Weighted Anderson clusters for the spin-½ Heisenberg J₁–J₂ chain with ring exchange

Each site n ∈ ℤ has a spin Sₙ of length ½ (ħ = 1), and

H = Σₙ [Sₙ·Sₙ₊₁ + 0.25 Sₙ·Sₙ₊₂ + 0.2 R(Sₙ, Sₙ₊₁, Sₙ₊₃, Sₙ₊₂)],

where R is the cyclic permutation of four spins plus its inverse. Bound the ground-state energy per site, e, by sharing each coupling among its copies in a finite cluster, equally and then optimally.

Gaps come from the printed, rounded bounds.

If the translates of K add up to H, then e is at least K's lowest level. All bounds are verified and rounded outwards. On S₁…S₄, equal shares give

K = (1/3) (S₁·S₂ + S₂·S₃ + S₃·S₄) + (1/8) (S₁·S₃ + S₂·S₄) + (1/5) R(S₁, S₂, S₄, S₃).

For total spin 0, with S₁ + S₂ of length 0 or 1, the matrix is [[−3/10, 53√3/240], [53√3/240, −13/40]]. The sectors of K begin at −0.6952 for total spin 0 (2 multiplets), −131/240 ≈ −0.546 for 1 (3) and 0.7125 for 2 (1). So e ≥ −0.696.

The lowest multiplet has ⟨S₁·S₂⟩ = −0.23, ⟨S₂·S₃⟩ = −0.69 and ⟨S₃·S₄⟩ = −0.23. To first order, moving part of a positive coupling to a copy with a higher mean raises the level. Optimizing and rounding gives

K = 0.42 S₁·S₂ + 0.16 S₂·S₃ + 0.42 S₃·S₄ + 0.125 S₁·S₃ + 0.125 S₂·S₄ + 0.2 R(S₁, S₂, S₄, S₃).

For total spin 0, with S₁ + S₂ of length 0 or 1, the matrix is [[−43/100, 71√3/400], [71√3/400, −39/200]]. The sectors of K begin at −0.642 for total spin 0, −0.6325 for 1 and 0.7125 for 2. So e ≥ −0.642. This cluster's −0.640 in the table below uses the shares before rounding.

Matrix-product states of bond dimension χ give e ≤ −0.432 (χ = 2), −0.450 (χ = 4), −0.454 (χ = 8), −0.456 (χ = 16) and −0.457 (χ = 32 to 48). The table has each cluster's lower bound with equal shares, that level's total spin, and the bound with optimized shares. A gap is the distance to −0.457 as a fraction of that bound's depth below the infinite-temperature energy of 0.05.

cluster | states | equal shares | total spin | gap | optimized | gap | time
S₁…S₄ | 16 | −0.696 | 0 | 47% | −0.640 | 36% | 0.01 s
S₁…S₅ | 32 | −0.607 | ½ | 30% | −0.5875 | 26% | 0.01 s
S₁…S₆ | 64 | −0.535 | 1 | 15% | −0.528 | 14% | 0.02 s
S₁…S₇ | 128 | −0.545 | ½ | 17% | −0.503 | 9.1% | 0.03 s
S₁…S₈ | 256 | −0.517 | 0 | 12% | −0.490 | 6.5% | 0.1 s
S₁…S₉ | 512 | −0.523 | ½ | 13% | −0.489 | 6.3% | 0.3 s
S₁…S₁₀ | 1024 | −0.502 | 1 | 8.9% | −0.481 | 4.7% | 1 s
S₁…S₁₁ | 2048 | −0.508 | ½ | 10% | −0.477 | 3.9% | 1 s
S₁…S₁₂ | 4096 | −0.494 | 0 | 7.3% | −0.473 | 3.2% | 2 s
S₁…S₁₃ | 8192 | −0.498 | ½ | 8.1% | −0.472 | 3.0% | 9 s
S₁…S₁₄ | 16384 | −0.488 | 1 | 6.1% | −0.469 (unconverged) | 2.4% | 18 s

So −0.469 ≤ e ≤ −0.457. The lower bound comes from the row S₁…S₁₄, by a separate certificate that is not printed. Optimized, S₁…S₁₀ already beats the −0.488 of 14 spins with equal shares. On S₁…S₁₁ optimizing gains 0.031. With the rest kept equal, reweighting Sₙ·Sₙ₊₁ alone recovers 68% of the unrounded gain; Sₙ·Sₙ₊₂ alone, 43%; R(Sₙ, Sₙ₊₁, Sₙ₊₃, Sₙ₊₂) alone, 12% (separate gains need not add up).

On S₁…S₁₃, the rounded shares below, listed from left to right, prove e ≥ −0.475. This cluster's −0.472 in the table above uses the shares before rounding. At the optimum, some state of the lowest level gives all copies of a term one mean. The means are uncertified.

term | copies' means at equal shares | new shares | common mean at the optimum | trial state
Sₙ·Sₙ₊₁ | −0.52, −0.38, −0.37, −0.19, −0.27, −0.22, −0.22, −0.27, −0.19, −0.37, −0.38, −0.52 | 0.01, 0.03, 0.06, 0.11, 0.13, 0.16, 0.15, 0.14, 0.11, 0.06, 0.03, 0.01 | −0.320 | −0.352
Sₙ·Sₙ₊₂ | 0.18, 0.15, 0.003, 0.03, −0.08, 0.03, −0.08, 0.03, 0.003, 0.15, 0.18 | 0, 0.01, 0.02, 0.03, 0.04, 0.05, 0.04, 0.03, 0.02, 0.01, 0 | 0.069 | 0.107
R(Sₙ, Sₙ₊₁, Sₙ₊₃, Sₙ₊₂) | −0.91, −0.65, −0.88, −1.00, −1.21, −1.21, −1.00, −0.88, −0.65, −0.91 | 0.01, 0.01, 0.02, 0.03, 0.03, 0.03, 0.03, 0.02, 0.01, 0.01 | −0.846 | −0.665

Periodic rings have the uncertified energies per site −0.4620 for 14 sites (inside [−0.469, −0.457]), −0.4608 for 15 (inside) and −0.4605 for 16 (inside).

With coupling J on R(Sₙ, Sₙ₊₁, Sₙ₊₃, Sₙ₊₂), the cluster S₁…S₄ has these rounded best shares. The upper bounds use χ ≤ 16.

J | equal-share bound | shares of Sₙ·Sₙ₊₁ | Sₙ·Sₙ₊₂ | e ≥ | e ≤
0.1 | −0.540 | 0.35, 0.3, 0.35 | 0.125, 0.125 | −0.5375 | −0.423
0.3 | −0.880 | 0.4, 0.2, 0.4 | 0.125, 0.125 | −0.8125 | −0.543
0.4 | −1.072 | 0.39, 0.22, 0.39 | 0.125, 0.125 | −1.005 | −0.646
0.6 | −1.465 | 0.38, 0.24, 0.38 | 0.125, 0.125 | −1.403 | −0.864